How much charge puts CB¹⁰⁺'s 5gγ level at −25/18?

An electron in ℝ³ has H = −½Δ − λ(6/r_A + 5/r_B) in atomic units, with A and B fixed 1.2 apart. 5gγ is the lowest level with axial angular momentum 4. We enclose the coupling λ at which its energy is −25/18.

Bounds are rounded outwards (lower ones down, upper ones up), and the denominator ⟨P·WP⟩ is rounded down. Gaps come from the printed bounds.

Put ξ = (r_A+r_B)/1.2, η = (r_B−r_A)/1.2 and ψ = (x+iy)⁴e^(−ξ)P(ξ,η), with AB along z. Times 2r_Ar_B, the equation becomes LP = λWP, with W = 13.2ξ + 1.2η ≥ 12 and
LP = −(ξ²−1)(P_ξξ − 2P_ξ) − 10ξ(P_ξ − P) − (1−η²)(P_ηη − P) + 10ηP_η.
L is symmetric for the weight [(ξ²−1)(1−η²)]⁴e^(−2ξ), under which ξ and η are independent, with ⟨ξ⟩ = 5627/1182, ⟨ξ²⟩ = 29317/1182, ⟨ξ³⟩ = 110853/788, ⟨ξ⁴⟩ = 1021367/1182, ⟨η²⟩ = 1/11, ⟨η⁴⟩ = 3/143, ⟨η⁶⟩ = 1/143 and ⟨η⁸⟩ = 7/2431.

λ is the lowest eigenvalue of this problem, and Temple's bound needs a floor ρ under the second. The values of 1/λ are the eigenvalues of the attraction relative to −½Δ + 25/18. For one charge Z they are (3/5)Z times 1/5 (once), 1/6, 1/7, …, from hydrogen's levels at m = 4. By Weyl's inequality, the sum's second is at most A's second plus B's first. So 1/λ₂ ≤ (18/5)(1/6) + (3)(1/5), and ρ = 5/6 will do. Adding the two top ones already gives λ ≥ 25/33.

L acts as
L(1) = 1 + 10ξ − η²,
L(η) = 11η + 10ξη − η³,
L(ξ) = −2 − 9ξ + 12ξ² − ξη²,
L(η²) = −2 + 23η² + 10ξη² − η⁴,
so P = 51 + ξ + 5η + 3η² has LP = 43 + 501ξ + 55η + 12ξ² + 50ξη + 18η² + 29ξη² − 5η³ − 3η⁴ and WP = 673.2ξ + 61.2η + 13.2ξ² + 67.2ξη + 6η² + 39.6ξη² + 3.6η³.
Then ⟨P·LP⟩/⟨P·WP⟩ ≈ 155007.89/200840.23, the mean, is between 0.771796 and 0.771798, so λ ≤ 0.771798. The residual f = LP − 0.77WP is
43 − 17.364ξ + 7.876η + 1.836ξ² − 1.744ξη + 13.38η² − 1.492ξη² − 7.772η³ − 3η⁴.
Averaged over η, f² is about 1954.91 − 1547.73ξ + 468.673ξ² − 64.2587ξ³ + 3.37090ξ⁴, and its exact coefficients give ⟨f²⟩ ≤ 84.4. The variance is at most ⟨f²/W⟩/⟨P·WP⟩, and W ≥ 12 puts that under 84.4/(12×200840.23) ≤ 3.51×10⁻⁵. Temple's bound, mean − variance/(ρ − mean), is λ ≥ 0.771796 − 3.51×10⁻⁵/(5/6 − 0.771798) ≥ 0.77122.

Goerisch's device recovers what W ≥ 12 wastes: for any polynomial w, ⟨f²/W⟩ ≤ 2⟨fw⟩ − ⟨Ww²⟩ + ⟨(f−Ww)²⟩/12. From 7.04 at w = 0, the best w of degrees (0,1) in ξ and η gives 3.65 (λ ≥ 0.771500), (1,2) gives 2.78 (λ ≥ 0.771571), (1,4) gives 2.77 (λ ≥ 0.771571), (2,6) gives 1.50 (λ ≥ 0.771674) and (4,8) gives 1.21 (λ ≥ 0.771698).

At w = 0, dropping any term but the 51 from 51 + ξ + 5η + 3η² leaves [0.7696, 0.7720] without 5η, [0.7703, 0.7720] without ξ and [0.77091, 0.77181] without 3η².

Lehmann's method maximizes Temple's bound over all P of given degrees in ξ and η, still with ρ = 5/6. The small w has the same degrees as P, and the large w, which the gap refers to, one more in ξ and two more in η. Each row raises whichever degree turns out to help more.
degrees | λ ≥ (small w) | λ ≥ (large w) | λ ≤ | gap/λ | time
(0,0) | 0.76857 | 0.77109 | 0.77205 | 0.12% | 1 ms
(1,0) | 0.76984 | 0.77146 | 0.77194 | 0.062% | 2 ms
(1,1) | 0.77132 | 0.77167 | 0.77181 | 0.018% | 4 ms
(1,2) | 0.771628 | 0.771729 | 0.771797 | 0.0088% | 9 ms
(2,2) | 0.771759 | 0.771776 | 0.771790 | 0.0018% | 20 ms
(3,2) | 0.7717819 | 0.7717859 | 0.7717892 | 0.00043% | 30 ms
(4,2) | 0.7717865 | 0.7717880 | 0.7717891 | 0.00014% | 40 ms
(5,2) | 0.77178767 | 0.77178861 | 0.77178905 | 5.7×10⁻⁵% | 70 ms
(5,3) | 0.77178854 | 0.77178878 | 0.77178903 | 3.2×10⁻⁵% | 0.1 s

By scaling, charges 6 and 5 at the distance 1.2λ have the energy (−25/18)/λ². By the virial theorem, distance times energy falls as they part, so CB¹⁰⁺ at 1.2 has 5gγ below (−25/18)/0.77179 ≤ −1.799.